Keeping one direction of a positive remainder for a quartic-plus-octic potential in two dimensions

(a) A particle in two dimensions has H = −∇² + V with V = r⁸/4 + r⁴/4 (ħ²/2m = 1). E₀ is its lowest energy with angular momentum ℓ = 1. Compare V with a solvable potential, then improve that bound by the Cauchy–Schwarz inequality.
(b) As in (a), with ℓ = 2.

Bounds are rounded outwards (lower ones down, upper ones up). Percentages come from the rounded numbers as printed.

(a) Writing ψ = re^(iθ)f(r) makes f a radial function in 4 dimensions, with ∇²f = f″ + 3f′/r and weight r³.

With the harmonic potential V₀ = 9r², H₀ has levels eₙ = 3(4n + 4). It has φ = e^(−3r²/2) at energy e₀ = 12 and a gap Δ = 12 above it. The remainder P = V − V₀ + 13 is nonnegative,
  V − V₀ + 13 = r⁸/4 + r⁴/4 − 9r² + 13 = (r² − 2)²(r⁴/4 + r² + 13/4) ≥ 0
and dropping it gives E₀ ≥ 12 − 13 = −1.

Keep instead P ≥ |Pφ⟩⟨Pφ|/⟨P⟩ and H₀ ≥ e₀ + Δ(1 − |φ⟩⟨φ|). Their sum exceeds e₀ by at least the lower eigenvalue δ of a 2 × 2 matrix on the span of φ and Pφ, with trace Δ + ⟨P²⟩/⟨P⟩ and determinant Δ⟨P⟩. Averaging over the normalized φ², ⟨rⁿ⁺²⟩/⟨rⁿ⟩ = (n + 4)/6, so ⟨r²⟩ = 2/3, ⟨r⁴⟩ = 2/3, ⟨r⁶⟩ = 8/9, ⟨r⁸⟩ = 40/27, ⟨r¹⁰⟩ = 80/27, ⟨r¹²⟩ = 560/81 and ⟨r¹⁶⟩ = 4480/81. Then
  ⟨P⟩ = ⟨r⁸/4 + r⁴/4 − 9r² + 13⟩ = 10/27 + 1/6 − 6 + 13 = 407/54
  ⟨P²⟩ = ⟨r¹⁶/16 + r¹²/8 − 9r¹⁰/2 + 105r⁸/16 − 9r⁶/2 + 175r⁴/2 − 234r² + 169⟩ = 280/81 + 70/81 − 40/3 + 175/18 − 4 + 175/3 − 156 + 169 = 11023/162
  trace = 12 + (11023/162)/(407/54) = 25675/1221 and determinant = 814/9
so E₀ ≥ −1 + δ = −1 + 25675/2442 − √((25675/2442)² − 814/9) > 5.03. From above, φ itself gives E₀ ≤ −1 + 407/54 = 353/54 < 6.54.

Take f = (1 + r²)φ with φ = e^(−3r²/2), so that f′/φ = −3r³ − r. With the same moments,
  norm = ⟨r⁴ + 2r² + 1⟩ = 2/3 + 4/3 + 1 = 3
  kinetic = ⟨9r⁶ + 6r⁴ + r²⟩ = 8 + 4 + 2/3 = 38/3
  potential = ⟨r¹²/4 + r¹⁰/2 + r⁸/2 + r⁶/2 + r⁴/4⟩ = 140/81 + 40/27 + 20/27 + 4/9 + 1/6 = 739/162
and E₀ ≤ (38/3 + 739/162)/3 = 2791/486 < 5.75.

So 5.03 ≤ E₀ ≤ 5.75, a gap of 13% of the height above the bottom of the well. Numerically (uncertified) E₀ ≈ 5.610. On the same scale the lower bounds −1.00 and 5.03 miss it by 118% and 10%, and the upper bounds 6.54 and 5.75 by 17% and 2.5%. The projection recovers 91% of what dropping P lost.

(b) Writing ψ = r²e^(2iθ)f(r) makes f a radial function in 6 dimensions, with ∇²f = f″ + 5f′/r and weight r⁵.

With the harmonic potential V₀ = 9r², H₀ has levels eₙ = 3(4n + 6). It has φ = e^(−3r²/2) at energy e₀ = 18 and a gap Δ = 12 above it. The remainder P = V − V₀ + 13 is nonnegative,
  V − V₀ + 13 = r⁸/4 + r⁴/4 − 9r² + 13 = (r² − 2)²(r⁴/4 + r² + 13/4) ≥ 0
and dropping it gives E₀ ≥ 18 − 13 = 5.

Averaging over the normalized φ², ⟨rⁿ⁺²⟩/⟨rⁿ⟩ = (n + 6)/6, so ⟨r²⟩ = 1, ⟨r⁴⟩ = 4/3, ⟨r⁶⟩ = 20/9, ⟨r⁸⟩ = 40/9, ⟨r¹⁰⟩ = 280/27, ⟨r¹²⟩ = 2240/81 and ⟨r¹⁶⟩ = 22400/81. Then
  ⟨P⟩ = ⟨r⁸/4 + r⁴/4 − 9r² + 13⟩ = 10/9 + 1/3 − 9 + 13 = 49/9
  ⟨P²⟩ = ⟨r¹⁶/16 + r¹²/8 − 9r¹⁰/2 + 105r⁸/16 − 9r⁶/2 + 175r⁴/2 − 234r² + 169⟩ = 1400/81 + 280/81 − 140/3 + 175/6 − 10 + 350/3 − 234 + 169 = 2425/54
  trace = 12 + (2425/54)/(49/9) = 5953/294 and determinant = 196/3
so E₀ ≥ 5 + δ = 5 + 5953/588 − √((5953/588)² − 196/3) > 9.02. From above, φ itself gives E₀ ≤ 5 + 49/9 = 94/9 < 10.45.

Take f = (1 + 4r²)φ with φ = e^(−2r²), so that f′/φ = 4r − 16r³. Averaging over the normalized φ², ⟨rⁿ⁺²⟩/⟨rⁿ⟩ = (n + 6)/8, so ⟨r²⟩ = 3/4, ⟨r⁴⟩ = 3/4, ⟨r⁶⟩ = 15/16, ⟨r⁸⟩ = 45/32, ⟨r¹⁰⟩ = 315/128 and ⟨r¹²⟩ = 315/64. Then
  norm = ⟨16r⁴ + 8r² + 1⟩ = 12 + 6 + 1 = 19
  kinetic = ⟨256r⁶ − 128r⁴ + 16r²⟩ = 240 − 96 + 12 = 156
  potential = ⟨4r¹² + 2r¹⁰ + 17r⁸/4 + 2r⁶ + r⁴/4⟩ = 315/16 + 315/64 + 765/128 + 15/8 + 3/16 = 4179/128
and E₀ ≤ (156 + 4179/128)/19 = 24147/2432 < 9.93.

So 9.02 ≤ E₀ ≤ 9.93, a gap of 9.4% of the height above the bottom of the well. Numerically (uncertified) E₀ ≈ 9.724. On the same scale the lower bounds 5.00 and 9.02 miss it by 49% and 7.2%, and the upper bounds 10.45 and 9.93 by 7.5% and 2.1%. The projection recovers 85% of what dropping P lost.